Thermal correlation of the spin-½ compass–Heisenberg model on the square lattice with axial second neighbours at T = 20

The infinite square lattice with axial second neighbours has a site at each integer (x,y). Sites that differ by (1,0) share a bond of type 1, that differ by (0,1) share a bond of type 2, and those that differ by (2,0) share a bond of type 3. Each site has Pauli matrices X, Y, Z, and H is the sum of 3 XᵢXⱼ + YᵢYⱼ + ZᵢZⱼ over bonds of type 1, XᵢXⱼ + 3 YᵢYⱼ + ZᵢZⱼ over bonds of type 2 and XᵢXⱼ + YᵢYⱼ + 3 ZᵢZⱼ over bonds of type 3. Bound ⟨X₁X₂⟩, where spin 1 is on the site at (0,0) and spin 2 is on the site at (1,0), in any equilibrium state at temperature T = 20 that has all of H's symmetries.

Bounds are rounded outwards (lower ones down, upper ones up), unless marked "about". Gaps come from the printed numbers.

In equilibrium no local operator a can lower the free energy, which gives the energy–entropy balance ⟨a†[H,a]⟩/T ≥ ⟨a†a⟩ ln(⟨a†a⟩/⟨aa†⟩). The right side is convex, and so at least its tangent (1 + t)⟨a†a⟩ − c⟨aa†⟩ whenever c ≥ eᵗ.

Number the nearby sites 3 = (−1,0), 4 = (0,1), 5 = (0,−1), 6 = (2,0), 7 = (−2,0), 8 = (1,1), 9 = (1,−1), 10 = (3,0). Then [H, X₁] = −2iZ₁Y₂ − 2iZ₁Y₃ + 2iY₁Z₂ + 2iY₁Z₃ − 6iZ₁Y₄ − 6iZ₁Y₅ + 2iY₁Z₄ + 2iY₁Z₅ − 2iZ₁Y₆ − 2iZ₁Y₇ + 6iY₁Z₆ + 6iY₁Z₇ and [H, Z₁] = −6iY₁X₂ − 6iY₁X₃ + 2iX₁Y₂ + 2iX₁Y₃ − 2iY₁X₄ − 2iY₁X₅ + 6iX₁Y₄ + 6iX₁Y₅ − 2iY₁X₆ − 2iY₁X₇ + 2iX₁Y₆ + 2iX₁Y₇, and so on. Symmetry, with complex conjugation, reduces the averages needed below to m₁ = ⟨X₁X₂⟩, m₂ = ⟨Y₁Y₂⟩, m₃ = ⟨Z₁Z₂⟩, m₄ = ⟨Y₁Y₄⟩, m₅ = ⟨Z₁Z₄⟩, m₆ = ⟨Y₂Y₃⟩, m₇ = ⟨Z₂Z₃⟩, m₈ = ⟨X₁X₄⟩, m₉ = ⟨X₂X₃⟩, m₁₀ = ⟨X₂X₄⟩ and m₁₁ = ⟨X₂X₇⟩. Each inequality is scaled to whole numbers.

For a lower bound:
a = −iY₂ + X₁Z₂ has ⟨a†a⟩ = 2 − 2m₁, ⟨aa†⟩ = 2 + 2m₁ and ⟨a†[H,a]⟩ = 12 − 20m₁ − 8m₂ − 8m₃ − 24m₄ − 8m₅ − 8m₆ − 24m₇ − 8m₈ + 4m₉ + 8m₁₀ + 4m₁₁, and with t = 3/2, c = 9/2 gives 23 + 65m₁ − 2m₂ − 2m₃ − 6m₄ − 2m₅ − 2m₆ − 6m₇ − 2m₈ + m₉ + 2m₁₀ + m₁₁ ≥ 0.
The positive operator (1 − X₂X₃)(1 + Y₂Y₃) gives 1 + m₆ + m₇ − m₉ ≥ 0.
The positive operator (1 + Z₂Z₃)(1 + Z₁Z₃) gives 1 + 2m₃ + m₇ ≥ 0.
The positive operator (1 + X₂X₃)(1 + X₁X₃) gives 1 + 2m₁ + m₉ ≥ 0.
Added with weights 1, 2, 1, 1, these make 27 + 67m₁ − 2m₂ − 6m₄ − 2m₅ − 3m₇ − 2m₈ + 2m₁₀ + m₁₁ ≥ 0. As no m exceeds 1 in size, m₁ ≥ −45/67, about −0.672.

Imposing this for every a on k connected sites, at 12 equally spaced t up to ±1.1, with stationarity and positive density matrices on k + 1 sites, is a semidefinite program. Gaps are relative to the size of a 14-site cluster's uncertified −0.13.
k | shapes of k sites | unknown averages | m₁ ≥ | m₁ ≤ | gap | time
1 | 1 | 9 | −1.000 | 1.000 | 1538% | 0.3 s
2 | 3 | 24 | −0.440 | 0.106 | 420% | 0.5 s
3 | 6 | 495 | −0.288 | −0.001 | 221% | 31 s

At k = 2, the range is [−1.000, 1.000] without the balance inequalities, [−0.852, 0.325] with only the negative t, [−0.440, 0.106] with only the positive t, and [−0.443, 0.113] with four t up to ±0.9. Leaving out stationarity changes neither end by as much as 0.001. At other temperatures, with the t spaced to suit, it is [−0.060, −0.019] at T = 80, [−0.191, 0.004] at T = 40, [−0.716, 0.333] at T = 10 and [−0.927, 0.440] at T = 5.